Five strictly correlated electrons in a row of two model atoms

On a continuous line, the density ρ is a sum of normalized peaks, with weights 1.75 for exp(−1.5|x|) and 3.25 for exp(−|x − 2|). Pairs at distance d repel with w = 1/(d + 1). V is the least mean repulsion of any plan, a joint distribution of the five positions with density ρ.

Bounds on the repulsion are rounded outwards (lower ones down, upper ones up), but the terms of a sum to the nearest. Gaps come from the printed numbers.

Let N(x) be the mean number to the left of x. For falling, convex w, Seidl's plan is optimal (Colombo, De Pascale and Di Marino): draw t uniformly from (0, 1), and put the electrons where N(x) = t, t + 1, t + 2, t + 3 and t + 4. It keeps the count in every interval as steady as whole numbers allow. Here the electrons' territories meet at x = −0.06, 0.83, 1.78 and 2.51.

To bound its energy, cut t into K equal slices. Since w is convex, a pair's mean repulsion in a slice is at least w at its mean distance (Jensen), and at most the chord of w there, drawn across all distances that the positions' ranges allow (w at the least, if they are unbounded). For K = 5, with the chords from unrounded positions:
t | ranges of the positions | mean positions | repulsion ≥ | ≤
0 to 0.2 | −∞ to −1.24, −0.06 to 0.07, 0.83 to 1.05, 1.78 to 1.92, 2.51 to 2.73 | −2.012, 0.003, 0.941, 1.853, 2.612 | 0.3317 + 0.2530 + 0.2055 + 0.1778 + 0.5160 + 0.3509 + 0.2771 + 0.5230 + 0.3744 + 0.5685 ≥ 3.577 | 3.874
0.2 to 0.4 | −1.24 to −0.73, 0.07 to 0.22, 1.05 to 1.27, 1.92 to 2.04, 2.73 to 3.01 | −0.953, 0.146, 1.161, 1.981, 2.863 | 0.4764 + 0.3211 + 0.2542 + 0.2076 + 0.4963 + 0.3527 + 0.2690 + 0.5495 + 0.3701 + 0.5313 ≥ 3.828 | 3.868
0.4 to 0.6 | −0.73 to −0.43, 0.22 to 0.40, 1.27 to 1.46, 2.04 to 2.17, 3.01 to 3.41 | −0.570, 0.311, 1.366, 2.106, 3.200 | 0.5316 + 0.3406 + 0.2720 + 0.2096 + 0.4866 + 0.3578 + 0.2571 + 0.5747 + 0.3529 + 0.4776 ≥ 3.860 | 3.897
0.6 to 0.8 | −0.43 to −0.22, 0.40 to 0.61, 1.46 to 1.63, 2.17 to 2.33, 3.41 to 4.10 | −0.324, 0.502, 1.549, 2.248, 3.720 | 0.5476 + 0.3481 + 0.2800 + 0.1983 + 0.4885 + 0.3642 + 0.2371 + 0.5886 + 0.3154 + 0.4045 ≥ 3.772 | 3.815
0.8 to 1 | −0.22 to −0.06, 0.61 to 0.83, 1.63 to 1.78, 2.33 to 2.51, 4.10 to ∞ | −0.142, 0.715, 1.710, 2.413, 5.101 | 0.5385 + 0.3506 + 0.2813 + 0.1602 + 0.5013 + 0.3706 + 0.1857 + 0.5872 + 0.2277 + 0.2711 ≥ 3.474 | 3.763

Averaging over the slices, with the last upper bound standing for V in gap/V:
K | V ≥ | V ≤ | gap/V | time
1 | 3.62 | 5.87 | 61% | 0.01 s
2 | 3.67 | 4.31 | 17% | 0.01 s
5 | 3.7022 | 3.8434 | 3.8% | 0.02 s
20 | 3.7137 | 3.7314 | 0.48% | 0.08 s
100 | 3.71547 | 3.71743 | 0.053% | 0.4 s
500 | 3.715657 | 3.715909 | 0.0068% | 2 s

The dual certificate is the Kantorovich potential u, whose slope at x is the leftward force from the other electrons when one is at x. With u(−∞) = 0, uncertified and from unrounded positions:
x | ρ | N(x) | the others | u′ | u
−3 | 0.026 | 0.021 | −0.1, 0.9, 1.8, 2.5 | 0.16 | 0.79
−2 | 0.095 | 0.073 | 0.0, 0.9, 1.8, 2.6 | 0.25 | 0.99
−1 | 0.37 | 0.276 | 0.1, 1.1, 2.0, 2.8 | 0.43 | 1.32
0 | 1.5 | 1.095 | −1.8, 0.9, 1.9, 2.6 | 0.34 | 1.82
1 | 0.89 | 2.153 | −1.4, 0.0, 1.9, 2.7 | 0.08 | 1.97
2 | 1.7 | 3.331 | −0.9, 0.2, 1.2, 2.9 | −0.22 | 2.00
3 | 0.61 | 4.392 | −0.7, 0.2, 1.3, 2.0 | −0.51 | 1.53
4 | 0.22 | 4.778 | −0.2, 0.6, 1.6, 2.3 | −0.31 | 1.13
5 | 0.082 | 4.919 | −0.1, 0.7, 1.7, 2.4 | −0.20 | 0.88
6 | 0.030 | 4.970 | −0.1, 0.8, 1.8, 2.5 | −0.13 | 0.72
7 | 0.011 | 4.989 | −0.1, 0.8, 1.8, 2.5 | −0.09 | 0.61

Moving the peaks, with their shapes fixed (K = 200):
centres | V ≥ | V ≤
0, 1 | 4.24355 | 4.24439
0, 1.5 | 3.98006 | 3.98089
0, 3 | 3.26912 | 3.26986
0, 4 | 2.95260 | 2.95328